The best order of 9 unequal ions in a linear harmonic trap

9 classical particles move on the x axis: 5 of kind A (charge q = 1, trap energy 0.5x²), 3 of kind B (charge q = 2, trap energy x²) and 1 of kind C (charge q = 9, trap energy 4.5x²). A pair at distance r adds qq′/r. Find the order in the ground state, and enclose its energy E₀.

Bounds, including the cost of other orders, are rounded outwards (lower ones down, upper ones up), and the closest rival's energy down and its slack up. Percentages come from the printed bounds.

Clusters first. Write each trap energy as kx²/2. The k total 20, so Lagrange's identity bounds the trap energy below by Σ_pairs kk′r²/40, and each pair can be minimized alone.
pair | number | energy | best r | minimum
AA | 10 | (1/40)r² + 1/r | 2.714 | 0.5526
AB | 15 | (1/20)r² + 2/r | 2.714 | 1.1052
AC | 5 | (9/40)r² + 9/r | 2.714 | 4.9734
BB | 3 | (1/10)r² + 4/r | 2.714 | 2.2104
BC | 3 | (9/20)r² + 18/r | 2.714 | 9.9469
So E₀ ≥ 83.44. The sum of a triple's three such pair energies has the minimum (certified as below) AAA 1.850 (×10), ABA 3.012 (×30), ACA 10.831 (×10), ABB 4.857 (×15), ACB 16.658 (×15), BBB 7.399 (×1), BCB 23.313 (×3). Each pair lies in 7 triples, and dividing the total by 7 gives E₀ ≥ 88.17. The 126 clusters of 4, divided by 21, give 93.26. The 126 clusters of 5, divided by 35, give 97.14.

In a fixed order each pair energy is convex in x′ − x, so it lies above its tangent at trial positions, a constant force qq′/r². The particles then decouple. With G the net force on one from the others, minimizing kx²/2 − Gx gives E ≥ E_trial − Σ (kx − G)²/(2k) for that whole order. Take AABACBBAA at −3.754, −3.019, −2.219, −1.471, −0.151, 1.354, 2.253, 3.048, 3.779. For each later particle, a row gives the distance, the pair energy and the force on that particle.
A₁ | 0.735, 1.360544, 1.8511 | 1.535, 1.302932, 0.8488 | 2.283, 0.43802, 0.1919 | 3.603, 2.497918, 0.6933 | 5.108, 0.391543, 0.0767 | 6.007, 0.332945, 0.0554 | 6.802, 0.147016, 0.0216 | 7.533, 0.132749, 0.0176
A₂ | 0.8, 2.5, 3.125 | 1.548, 0.645995, 0.4173 | 2.868, 3.138075, 1.0942 | 4.373, 0.457352, 0.1046 | 5.272, 0.379363, 0.072 | 6.067, 0.164826, 0.0272 | 6.798, 0.147102, 0.0216
B₃ | 0.748, 2.673797, 3.5746 | 2.068, 8.704062, 4.2089 | 3.573, 1.119507, 0.3133 | 4.472, 0.894454, 0.2 | 5.267, 0.379723, 0.0721 | 5.998, 0.333444, 0.0556
A₄ | 1.32, 6.818182, 5.1653 | 2.825, 0.707965, 0.2506 | 3.724, 0.537057, 0.1442 | 4.519, 0.221288, 0.049 | 5.25, 0.190476, 0.0363
C₅ | 1.505, 11.960133, 7.9469 | 2.404, 7.487521, 3.1146 | 3.199, 2.813379, 0.8795 | 3.93, 2.290076, 0.5827
B₆ | 0.899, 4.449388, 4.9493 | 1.694, 1.180638, 0.697 | 2.425, 0.824742, 0.3401
B₇ | 0.795, 2.515723, 3.1644 | 1.526, 1.310616, 0.8589
A₈ | 0.731, 1.367989, 1.8714
particle | G | kx | slack
A₁ | −3.7564 | −3.754 | 2.9×10⁻⁶
A₂ | −3.0108 | −3.019 | 3.4×10⁻⁵
B₃ | −4.4507 | −4.438 | 4.0×10⁻⁵
A₄ | −1.4616 | −1.471 | 4.4×10⁻⁵
C₅ | −1.362 | −1.359 | 5.0×10⁻⁷
B₆ | 2.7057 | 2.708 | 1.3×10⁻⁶
B₇ | 4.5122 | 4.506 | 9.6×10⁻⁶
A₈ | 3.0394 | 3.048 | 3.7×10⁻⁵
A₉ | 3.7842 | 3.779 | 1.4×10⁻⁵
The rows' pair energies sum to 6.603667 + 7.432713 + 14.104987 + 8.474968 + 24.551109 + 6.454768 + 3.826339 + 1.367989, and the trap adds 36.406822. The minimum for AABACBBAA is therefore in [109.22317, 109.22337].

trial for AABACBBAA | lower | upper | gap/E₀
equal spacing 0.9 from −3.6, matched to the equilibrium | 3 | 117 | 104%
equilibrium rounded to 0.1 | 107.0 | 109.4 | 2.2%
equilibrium rounded to 0.01 | 109.2176 | 109.2239 | 0.0058%
equilibrium rounded to 0.001 | 109.22317 | 109.22337 | 0.00018%
Measured from the final upper bound, the cluster bounds leave 24%, 19%, 15% and 11%.

The closest rival, AAABCBBAA, taken at −3.779, −3.056, −2.436, −1.689, −0.154, 1.352, 2.252, 3.047, 3.778, has the unbalanced forces −0.001, 0.006, −0.01, 0.005, 0.001, 0.009, −0.005, −0.009, 0.006, so it can't go below its energy less its slack, 109.2414 − 0.0002 = 109.2412. Certifying all 252 orders (up to reflection) at their equilibria, in interval arithmetic, took 0.7 s. The table has the lowest 14 and the highest two.
rank | order | spacings | E, at least
1 | AABACBBAA | 0.74, 0.80, 0.75, 1.32, 1.50, 0.90, 0.79, 0.73 | 109.22335
2 | AAABCBBAA | 0.72, 0.62, 0.75, 1.53, 1.51, 0.90, 0.79, 0.73 | 109.2414
3 | AABACABBA | 0.74, 0.80, 0.75, 1.32, 1.29, 0.72, 0.93, 0.94 | 109.374
4 | AAABCABBA | 0.72, 0.62, 0.75, 1.53, 1.29, 0.72, 0.93, 0.94 | 109.392
5 | AABACBABA | 0.74, 0.80, 0.75, 1.32, 1.49, 0.72, 0.75, 0.93 | 109.403
6 | AABBCAABA | 0.73, 0.79, 0.90, 1.50, 1.30, 0.57, 0.75, 0.94 | 109.412
7 | AAABCBABA | 0.72, 0.62, 0.75, 1.53, 1.50, 0.72, 0.75, 0.93 | 109.421
8 | AAABACBBA | 0.71, 0.61, 0.72, 0.71, 1.28, 1.55, 0.97, 0.95 | 109.448
9 | AAAABCBBA | 0.71, 0.60, 0.55, 0.69, 1.48, 1.56, 0.97, 0.95 | 109.529
10 | AABAACBBA | 0.72, 0.78, 0.69, 0.55, 1.26, 1.55, 0.97, 0.95 | 109.552
11 | AAAACBBBA | 0.73, 0.62, 0.60, 1.34, 1.48, 0.87, 0.92, 0.94 | 109.559
12 | AAABBCBAA | 0.71, 0.60, 0.71, 0.85, 1.47, 1.61, 0.83, 0.75 | 109.562
13 | ABAACABBA | 0.94, 0.75, 0.57, 1.30, 1.29, 0.72, 0.93, 0.94 | 109.564
14 | AABBACBAA | 0.72, 0.78, 0.86, 0.69, 1.26, 1.60, 0.83, 0.75 | 109.585
251 | BBBAAAAAC | 0.98, 0.82, 0.60, 0.45, 0.44, 0.45, 0.48, 1.19 | 116.70
252 | BBAAAAABC | 0.96, 0.64, 0.47, 0.45, 0.44, 0.45, 0.60, 1.41 | 116.79
The first equilibrium's energy is at most 109.22336. So 109.22335 ≤ E₀ ≤ 109.22336, and the ground state is AABACBBAA. Any inequivalent order costs at least 0.018 more, about 0.016% of E₀.